Quantum bond vibrations in the cation of corannulene, C₂₀H₁₀⁺

In a Su–Schrieffer–Heeger model without Coulomb terms, 19 π electrons in all, each of spin ½, move on 20 carbon atoms, bonded along 1–2–3–4–5–6–7–8–9–10–11–12–13–14–15–16–17–18–19–20–12, 1–15, 3–17, 6–18, 9–19, 16–20. The one-electron matrix h has −t on each of the 25 bonds, and each t is the coordinate of its own untruncated oscillator, with the potential (t − 1)²/κ and the quantum ω. In units of an unstrained bond's hopping, κ = 1 and ω = 0.1. Enclose the ground energy E, counted from the free oscillators' zero-point energy.

Bounds are rounded outwards (lower ones down, upper ones up), and both terms of a bond's energy are rounded so as to lower it. The tables' gaps come from the printed numbers.

At t = 1, det(x + h) = (x + 1)(x³ − 3x² − x + 5)(x⁴ − x³ − 3x² + x + 1)²(x⁴ + 2x³ − 4x² − 5x + 5)². The occupied Hückel levels are −2.675, −2.095, −2.095, −1.539, −1.467, −1.467, −0.777, −0.777, −0.738, −0.738, the last singly, which before rounding give −28.000. A Lewis structure that doubles 1–2, 3–17, 4–5, 6–18, 7–8, 9–19, 10–11, 12–20, 13–14, at t = 2, gives E ≤ −9·3 = −27.

At any geometry the electrons' energy is at least −tr|X| − μ, with X = h − μ, and tr|X| ≤ tr(A + XA⁻¹X)/2 for every matrix A > 0. That is quadratic in the t's, so H lies above a set of softened harmonic oscillators. For μ = 0 and a diagonal A, each atom adds −A/2. A bond gains −ct², with c the mean of 1/A on its two atoms, and its ground energy is −c/(1 − κc) + (ω/2)(√(1 − κc) − 1).
A = 2.6, as in McClelland's bound, gives E ≥ −20·1.3 − 25(0.625 + 0.0108) = −41.895. Better, take A = 2.4 on the ten atoms with two bonds and 2.8 on the ten atoms with three bonds:
five bonds of type 2–2: c = 5/12, 1 − κc = 7/12, energy −0.7143 − 0.0119
ten bonds of type 2–3: c = 65/168, 1 − κc = 103/168, energy −0.6311 − 0.0109
ten bonds of type 3–3: c = 5/14, 1 − κc = 9/14, energy −0.5556 − 0.01
So E ≥ −(10·2.4 + 10·2.8)/2 − 5·0.7262 − 10·0.642 − 10·0.5656 = −41.707.

From above, relaxing the bonds to t = 1 + κp, with p the bond order, moves the levels to −4.09, −3.30, −3.26, −2.42, −2.32, −2.28, −1.35, −1.28, −1.28, −1.08, at an elastic cost of 8.147. From the unrounded levels, that determinant gives E ≤ −36.070, and mixing in states with one phonon and one electron–hole pair gives E ≤ −36.192 (80 ms). The tables give upper minus lower bound relative to the upper bound's gain over Hückel, here 8.192. The choice A = |X|, with μ at the Fermi level, makes the inequality exact at one geometry, but here μ lies on the half-filled level, so |X| is singular. The first two rows are worked above, and the last bound is a separate certificate with a full matrix A.
A | E ≥ | gap
a number | −41.895 | 70%
by number of bonds | −41.707 | 67%
optimized (50 ms) | −37.053 | 11%

The optimized A leaves frequencies of 0.30 to 0.77 times ω. Against the determinant it loses 0.983, 42% of that in the potential's minimum and 58% in zero-point energy, while the phonon admixture gains 0.122. Uncertified:
bonds | relaxed t | mean t in the lower bound
1–2, 7–8 | 1.78 | 1.74
1–15, 8–9 | 1.52 | 1.50
2–3, 6–7 | 1.46 | 1.50
3–4, 5–6 | 1.61 | 1.50
3–17, 6–18 | 1.53 | 1.55
4–5 | 1.56 | 1.74
9–10, 14–15 | 1.48 | 1.50
9–19, 15–16 | 1.55 | 1.55
10–11, 13–14 | 1.80 | 1.74
11–12, 12–13 | 1.45 | 1.50
12–20 | 1.66 | 1.55
16–17, 18–19 | 1.57 | 1.47
16–20, 19–20 | 1.43 | 1.47
17–18 | 1.39 | 1.47

one change | range of relaxed t | E ≥, optimized A | E ≤ | gap
ω = 0.03 | as above | −36.617 | −36.111 | 6.2%
ω = 0.3 | as above | −38.024 | −36.381 | 20%
ω = 0.5 | as above | −38.848 | −36.535 | 27%
ω = 1 | as above | −40.685 | −36.840 | 43%
κ = 0.1 | 1.05 to 1.08 | −29.027 | −28.821 | 25%
κ = 0.2 | 1.09 to 1.16 | −29.951 | −29.641 | 19%
κ = 0.3 | 1.14 to 1.23 | −30.856 | −30.459 | 16%
κ = 1.2 | 1.45 to 1.97 | −38.813 | −37.837 | 9.9%
κ = 1.5 | 1.55 to 2.23 | −41.459 | −40.310 | 9.3%